A sum of squares for the XY model on a star with four arms

Each site has a spin ½ with Pauli matrices X, Y, Z, and a string is a product of these. Enclose the lowest eigenvalue E₀ of
  (a) H = −3X₁X₂ − X₁X₃ − 3X₁X₄ − X₁X₅ − 2Y₁Y₂ − Y₁Y₃ − Y₁Y₄ − Y₁Y₅
  (b) H = −4X₁X₂ − 4X₁X₃ − 4X₁X₄ − 4X₁X₅ − 3Y₁Y₂ − 3Y₁Y₃ − 3Y₁Y₄ − 3Y₁Y₅

Bounds are rounded outwards (lower ones down, upper ones up). Unless stated otherwise, percentages come from the rounded numbers as printed.

(a) Giving each term its own lowest eigenvalue, E₀ ≥ −13. The aim is to write the energy as a constant plus squares A†A, whose means cannot be negative. H is unchanged by the site permutation (3 5). Average the ground state over the group that this generates, and write ≃ between operators that then have equal means. Then H ≃ −3X₁X₂ − 2X₁X₃ − 3X₁X₄ − 2Y₁Y₂ − 2Y₁Y₃ − Y₁Y₄. In A†A, two strings with real coefficients leave a cross term only if they commute, and a relative factor i reverses that. Take
  A₁ = 7 + Z₁Z₂ − 3X₂X₄ − 4X₃X₄ + 2Z₁Z₄ − 2Y₄Y₅
    A₁² = 83 + 14Z₁Z₂ − 42X₂X₄ − 56X₃X₄ + 28Z₁Z₄ − 28Y₄Y₅ − 8Z₁Z₂X₃X₄ + 4Z₂Z₄ − 4Z₁Z₂Y₄Y₅ + 24X₂X₃ ≃ 83 + 14Z₁Z₂ − 42X₂X₄ − 56X₃X₄ + 28Z₁Z₄ − 28Y₃Y₄ − 8Z₁Z₂X₃X₄ + 4Z₂Z₄ − 4Z₁Z₂Y₃Y₄ + 24X₂X₃
  A₂ = 5 − iZ₁X₂Y₃ + 2iZ₁Y₂X₅ − 2Y₂Y₃ − X₂X₄ − Y₂Y₄ − 4X₂X₅
    A₂†A₂ = 52 − 20Y₂Y₃ − 10X₂X₄ − 10Y₂Y₄ − 40X₂X₅ + 20Z₁Z₂ + 2Z₁Z₂Y₃Y₄ + 4Z₁Z₂X₄X₅ + 4Y₃Y₄ − 2Z₂Z₄ + 8X₄X₅ ≃ 52 − 20Y₂Y₃ − 10X₂X₄ − 10Y₂Y₄ − 40X₂X₃ + 20Z₁Z₂ + 2Z₁Z₂Y₃Y₄ + 4Z₁Z₂X₃X₄ + 4Y₃Y₄ − 2Z₂Z₄ + 8X₃X₄
  A₃ = 2 − 9Y₁Y₂ − 2iZ₁Y₂X₃ − 3iZ₁Y₂X₄ − 3Z₁Z₂ + Y₂Y₄ + 2Y₂Y₅
    A₃†A₃ = 112 − 36Y₁Y₂ − 12Z₁Z₂ + 4Y₂Y₄ + 8Y₂Y₅ − 36X₁X₃ − 54X₁X₄ − 54X₁X₂ − 18Y₁Y₄ − 36Y₁Y₅ + 12X₃X₄ + 12X₂X₃ + 18X₂X₄ − 6Z₁Z₄ + 4Y₄Y₅ ≃ 112 − 36Y₁Y₂ − 12Z₁Z₂ + 4Y₂Y₄ + 8Y₂Y₃ − 36X₁X₃ − 54X₁X₄ − 54X₁X₂ − 18Y₁Y₄ − 36Y₁Y₃ + 12X₃X₄ + 12X₂X₃ + 18X₂X₄ − 6Z₁Z₄ + 4Y₃Y₄
Let W = A₁² + 2A₂†A₂ + 5A₃†A₃, and compare it with the energy term by term:
operator | coefficient in W | in 90H
X₁X₂ | 5·(−54) = −270 | −270
X₁X₃ | 5·(−36) = −180 | −180
X₁X₄ | 5·(−54) = −270 | −270
Y₁Y₂ | 5·(−36) = −180 | −180
Y₁Y₃ | 5·(−36) = −180 | −180
Y₁Y₄ | 5·(−18) = −90 | −90
Z₁Z₂ | 14 + 2·20 + 5·(−12) = −6 | 0
X₂X₄ | −42 + 2·(−10) + 5·18 = 28 | 0
X₃X₄ | −56 + 2·8 + 5·12 = 20 | 0
Z₁Z₄ | 28 + 5·(−6) = −2 | 0
Y₃Y₄ | −28 + 2·4 + 5·4 = 0 | 0
Z₁Z₂X₃X₄ | −8 + 2·4 = 0 | 0
Z₂Z₄ | 4 + 2·(−2) = 0 | 0
Z₁Z₂Y₃Y₄ | −4 + 2·2 = 0 | 0
X₂X₃ | 24 + 2·(−40) + 5·12 = 4 | 0
Y₂Y₃ | 2·(−20) + 5·8 = 0 | 0
Y₂Y₄ | 2·(−10) + 5·4 = 0 | 0
1 | 83 + 2·52 + 5·112 = 747 | 0
So 90H ≃ W − 747 + 6Z₁Z₂ − 28X₂X₄ − 20X₃X₄ + 2Z₁Z₄ − 4X₂X₃. As ⟨W⟩ ≥ 0 and no string's mean exceeds 1 in size, E₀ ≥ (−747 − 6 − 28 − 20 − 2 − 4)/90 = −269/30 ≥ −8.9667.

For an upper bound, take these blocks side by side (unnormalized, with Z = 1 on ↑):
  4|↑↑↑⟩ + 5|↑↑↓⟩ + 6|↑↓↑⟩ + 7|↑↓↓⟩ + 7|↓↑↑⟩ + 6|↓↑↓⟩ + 5|↓↓↑⟩ + 4|↓↓↓⟩ on sites 1, 2 and 4, with ⟨X₁⟩ = 58/63, ⟨Y₁⟩ = 0, ⟨X₁X₂⟩ = 62/63, ⟨X₁X₄⟩ = 59/63, ⟨Y₁Y₂⟩ = 22/63, ⟨Y₁Y₄⟩ = 11/63
  |↑⟩ + |↓⟩ on site 3, with ⟨X₃⟩ = 1, ⟨Y₃⟩ = 0
  |↑⟩ + |↓⟩ on site 5, with ⟨X₅⟩ = 1, ⟨Y₅⟩ = 0
A term's mean is the product of its parts' means in the blocks. This gives ⟨H⟩ = −3·(62/63) − 58/63 − 3·(59/63) − 58/63 − 2·(22/63) − 11/63 = −178/21 ≤ −8.4761.

Hence −8.9667 ≤ E₀ ≤ −8.4761, a gap of 5.8% of the trial energy's depth below the spectrum's mean (at 0). Numerically (uncertified) E₀ ≈ −8.6779, so the lower bound has 59% of the slack. Of the unrounded lower bound's slack in the ground state, in shares rounded to add up, the squares in turn hold 15%, 17%, 28%, and the leftover terms 40%.

(b) Term by term, E₀ ≥ −28. H is unchanged by the site permutations (2 3 4 5) and (2 3). Average the ground state over the group that these generate, and write ≃ between operators that then have equal means. Then H ≃ −16X₁X₂ − 12Y₁Y₂. Take
  A₁ = 1 − 5X₁X₄ + iZ₁Y₂X₃ + 3iZ₁Y₃X₄ − iZ₁Y₃X₅ + 3X₄X₅
    A₁†A₁ = 46 − 10X₁X₄ − 10Y₁Y₂X₃X₄ − 30Y₁Y₃ + 10Y₁Y₃X₄X₅ − 30X₁X₅ ≃ 46 − 40X₁X₂ − 30Y₁Y₂
Let W = 2A₁†A₁:
operator | in W | in 5H
X₁X₂ | 2·(−40) = −80 | −80
Y₁Y₂ | 2·(−30) = −60 | −60
1 | 2·46 = 92 | 0
So 5H ≃ W − 92. As ⟨W⟩ ≥ 0, E₀ ≥ −92/5 = −18.4.

For an upper bound, start from the uniform mixture with X₁X₂ = X₁X₃ = X₁X₄ = X₁X₅ = 1. With c = cos θ and s = sin θ, U = exp(iθG/2) has U†PU = cP + i·sPG if P anticommutes with G. Apply U in turn for
  G = Z₁X₂Y₅, c₁ = 24/25, s₁ = −7/25
  G = Z₁Y₃X₅, c₂ = 24/25, s₂ = −7/25
  G = Z₁Y₂X₃, c₃ = 24/25, s₃ = −7/25
  G = Z₁X₃Y₄, c₄ = 40/41, s₄ = −9/41
Only products of the fixed strings have nonzero means in the starting state, so ⟨X₁X₂⟩ = c₁c₂c₄ = 4608/5125, ⟨X₁X₃⟩ = c₁c₃c₄ = 4608/5125, ⟨X₁X₄⟩ = c₁c₂c₃ = 13824/15625, ⟨X₁X₅⟩ = c₂c₃c₄ = 4608/5125, ⟨Y₁Y₂⟩ = −c₁s₃c₄ = 1344/5125, ⟨Y₁Y₃⟩ = −s₂ = 7/25, ⟨Y₁Y₄⟩ = −c₁c₃s₄ = 5184/25625, ⟨Y₁Y₅⟩ = −s₁c₃c₄ = 1344/5125. This gives ⟨H⟩ = −4·(4608/5125) − 4·(4608/5125) − 4·(13824/15625) − 4·(4608/5125) − 3·(1344/5125) − 3·(7/25) − 3·(5184/25625) − 3·(1344/5125) ≤ −17.3487.

Hence −18.4 ≤ E₀ ≤ −17.3487, a gap of 6.1% of the trial energy's depth below the spectrum's mean (at 0). Numerically E₀ ≈ −17.7139, so the lower bound has 65% of the slack.